Planar squeezing of a spin 5: bounds from sums of squares

How closely can a spin have both S_x = 5 and S_y = 0? The mean of (S_x − 5)² + 0.25 S_y² is that of H + 25. On the 11 states of S = 5, with [S_x, S_y] = iS_z,
H = S_x² + 0.25 S_y² − 10 S_x.
Bound the lowest eigenvalue E.

Bounds are rounded outwards (lower ones down, upper ones up). Gaps and percentages come from the printed numbers, unless stated otherwise.

A coherent state along the unit vector n has ⟨S_x²⟩ = 22.5 n_x² + 2.5, so ⟨H⟩ = 22.5 n_x² + 5.625 n_y² − 50 n_x + 3.125. At n = (1, 0, 0), E ≤ −24.375. At the unrounded minimum the curvatures of ⟨H⟩/S are 1.000 and 3.250, so harmonic fluctuations would lower its −24.3750 by (√3.250 − √1.000)²/4, to −24.5361 (uncertified). With m the projection on the unrounded best n, the states m = 4 and 3 lie 2.13 and 6.00 above m = 5, and |⟨5|H|3⟩| ≈ 0.839. Mixing m ≥ 3 gives E ≤ −24.4899 and m ≥ 1 gives E ≤ −24.4925.

Berezin–Lieb. H is an integral over coherent-state projectors, which resolve the identity, of a function found by S_x → 6 n_x and S_x² → 6·6.5 n_x² − 3. So E is at least that function's minimum on the sphere. The function is 39 n_x² + 9.75 n_y² − 60 n_x − 3.75. Completing squares, E ≥ −3.75 − 30²/39 ≥ −26.827.

Real squares. No multiple of the Casimir S_x² + S_y² + S_z² = 30 is needed. Completing each square, E ≥ 0 − 5² ≥ −25.000. Equality would need the sharp values S_x = 5 and S_y = 0, against ΔS_y ΔS_z ≥ |⟨S_x⟩|/2 = 2.5.

Complex squares are positive too, and bring in the commutators:
A = 1.039 S_x − 4.947, A†A = 1.079521 S_x² − 10.279866 S_x + 24.472809,
B = 0.039 S_z − 0.106 iS_y, B†B = 0.011236 S_y² + 0.001521 S_z² − 0.004134 S_x.
With 0.039 times the Casimir,
H + 1.17 = 1.039 S_x² + 0.289 S_y² + 0.039 S_z² − 10 S_x = A†A/1.039 + B†B/0.039 + r S_y² − 4.947²/1.039,
where r = 0.289 − 0.106²/0.039 ≈ 0.00090 > 0. So E ≥ −1.17 − 4.947²/1.039 ≥ −24.725.

Diagonalization gives E ≤ −24.492586, which is about 0.118 below the best coherent state's −24.3750. Gaps are shares of that 0.118. The ground state's unrounded moments give ⟨A†A/1.039⟩ ≈ 0.12, ⟨B†B/0.039⟩ ≈ 0.11 and ⟨r S_y²⟩ ≈ 0.0015. The harmonic estimate is too low by 37%. The best sums of squares of polynomials of degree d in the spin give these bounds, beside the (uncertified) moments of their dual solutions. Each row has its own certificate, which isn't printed, so d = 1 can beat the rounded squares above.
d | operators | E ≥ | gap | ⟨S_x²⟩ | ⟨S_y²⟩ | ⟨S_z²⟩ | ⟨S_x⟩ | time
1 | 4 | −24.723408 | 196% | 22.66 | 0.88 | 6.46 | 4.76 | 30 ms
2 | 9 | −24.492590 | 0.0034% | 24.69 | 1.71 | 3.60 | 4.96 | 70 ms
exact | – | −24.492587 | – | 24.69 | 1.71 | 3.60 | 4.96 | –

For other spins, with the linear terms multiplied by S/5, the energy, that scale and each method's gap are below. The row S = 5 uses the figures above, and the others unrounded ones.
S | E ≤ | scale | Berezin–Lieb | real squares | d = 1 | d = 2
5/2 | −5.970 | 0.0328 | 5142% | 853% | 401% | ≤0.01%
5 | −24.492 | 0.118 | 1978% | 430% | 196% | 0.0034%
10 | −99.109 | 0.360 | 950% | 248% | 108% | 0.014%
20 | −398.478 | 0.979 | 546% | 155% | 65% | 0.037%